A sum of squares for the Hubbard model on a hexagon

The operator cᵢσ removes an electron of spin σ, with nᵢσ = c†ᵢσcᵢσ and nᵢ = nᵢ↑ + nᵢ↓. Summing over both spins, over all sites and over the bonds 1–2, 1–6, 2–3, 3–4, 4–5, 5–6, H = −Σ t(c†ᵢσcⱼσ + h.c.) + Σ U nᵢ↑nᵢ↓. There are N particles. Enclose the lowest eigenvalue E₀ for
  t = 3; U = 1; N = 6

The aim is to write the energy as a constant plus squares A†A, whose means cannot be negative. H is unchanged by complex conjugation, ↑ ↔ ↓ and the site permutations (1 2 3 4 5 6) and (1 3)(4 6). Average the ground state over the group that these generate, and write ≃ between operators that then have equal means. Then H ≃ −72c†₁↑c₂↑ + 6n₁↑n₁↓. Take
  A₁ = 10c₁↑ − 8c₂↑ + 2c₃↑ + 2c₄↑ − 7c₆↑ − n₂↓c₂↑
    A₁†A₁ = 100n₁↑ + 64n₂↑ + 4n₃↑ + 4n₄↑ + 49n₆↑ + 17n₂↑n₂↓ − (80c†₁↑c₂↑ − 20c†₁↑c₃↑ − 20c†₁↑c₄↑ + 70c†₁↑c₆↑ + 16c†₂↑c₃↑ + 16c†₂↑c₄↑ − 56c†₂↑c₆↑ − 4c†₃↑c₄↑ + 14c†₃↑c₆↑ + 14c†₄↑c₆↑ + 10n₂↓c†₁↑c₂↑ + 2n₂↓c†₂↑c₃↑ + 2n₂↓c†₂↑c₄↑ − 7n₂↓c†₂↑c₆↑ + h.c.) ≃ 221n₁↑ − 324c†₁↑c₂↑ + 92c†₁↑c₃↑ + 12c†₁↑c₄↑ + 17n₁↑n₁↓ − 24n₁↑c†₁↓c₂↓ + 10n₁↑c†₁↓c₃↓
  A₂ = c†₂↑ + 6c†₃↑ + 10c†₄↑ + 6c†₅↑ + n₃↓c†₃↑ − 2n₄↓c†₄↑
    A₂†A₂ = 173 − n₂↑ − 36n₃↑ + 13n₃↓ − 100n₄↑ − 36n₄↓ − 36n₅↑ − 13n₃↑n₃↓ + 36n₄↑n₄↓ − (6c†₂↑c₃↑ + 10c†₂↑c₄↑ + 6c†₂↑c₅↑ + 60c†₃↑c₄↑ + 36c†₃↑c₅↑ + 60c†₄↑c₅↑ + n₃↓c†₂↑c₃↑ + 10n₃↓c†₃↑c₄↑ + 6n₃↓c†₃↑c₅↑ − 2n₄↓c†₂↑c₄↑ − 12n₄↓c†₃↑c₄↑ − 12n₄↓c†₄↑c₅↑ − 2n₃↓n₄↓c†₃↑c₄↑ + h.c.) ≃ 173 − 196n₁↑ − 252c†₁↑c₂↑ − 92c†₁↑c₃↑ − 12c†₁↑c₄↑ + 23n₁↑n₁↓ + 26n₁↑c†₁↓c₂↓ − 8n₁↑c†₁↓c₃↓ + 4n₁↑n₂↑c†₁↓c₂↓
  (Σn − 6) ≃ −6 + 12n₁↑, whose mean is 0
Let W = A₁†A₁ + A₂†A₂ − 2(Σn − 6), and compare it with the energy term by term:
operator | coefficient in W | in 8H
c†₁↑c₂↑ | −324 − 252 = −576 | −576
n₁↑n₁↓ | 17 + 23 = 40 | 48
n₁↑ | 221 − 196 − 2·12 = 1 | 0
c†₁↑c₃↑ | 92 − 92 = 0 | 0
c†₁↑c₄↑ | 12 − 12 = 0 | 0
n₁↑c†₁↓c₂↓ | −24 + 26 = 2 | 0
n₁↑c†₁↓c₃↓ | 10 − 8 = 2 | 0
n₁↑n₂↑c†₁↓c₂↓ | 4 | 0
1 | 173 − 2·(−6) = 185 | 0
So 8H ≃ W − 185 − n₁↑ + 8n₁↑n₁↓ − 2n₁↑c†₁↓c₂↓ − 2n₁↑c†₁↓c₃↓ − 4n₁↑n₂↑c†₁↓c₂↓. As ⟨W⟩ ≥ 0 and products of n's have means in [0, 1] and the other terms in [−½, ½], E₀ ≥ (−185 − 1 − 1 − 1 − 2)/8 = −95/4 = −23.75.

For an upper bound, fill the orthogonal orbitals (0, 1, 1, 0, −1, −1), (1, 1, 1, 1, 1, 1) and (2, 1, −1, −2, −1, 1) with both spins. Then γᵢⱼ = ⟨c†ᵢcⱼ⟩ for one spin is the sum of vᵢvⱼ/|v|² over the orbitals v, so γ₁₁ = γ₂₂ = γ₃₃ = γ₄₄ = γ₅₅ = γ₆₆ = 1/2, γ₁₂ = γ₁₆ = γ₂₃ = γ₃₄ = γ₄₅ = γ₅₆ = 1/3. By Wick's theorem, ⟨nᵢnⱼ⟩ = γᵢᵢγⱼⱼ − γᵢⱼ², without the last term for opposite spins, so ⟨n₁↑n₁↓⟩ = ⟨n₂↑n₂↓⟩ = ⟨n₃↑n₃↓⟩ = ⟨n₄↑n₄↓⟩ = ⟨n₅↑n₅↓⟩ = ⟨n₆↑n₆↓⟩ = 1/4. This gives −72·(1/3) = −24 from the hopping and 6·(1/4) = 3/2 from the interaction. So ⟨H⟩ = −45/2 = −22.5.

Hence −23.75 ≤ E₀ ≤ −22.5, a gap of 5.2% of the energy that the trial state gains by hopping (24). Numerically (uncertified) E₀ ≈ −22.5336, so the lower bound has 97% of the slack.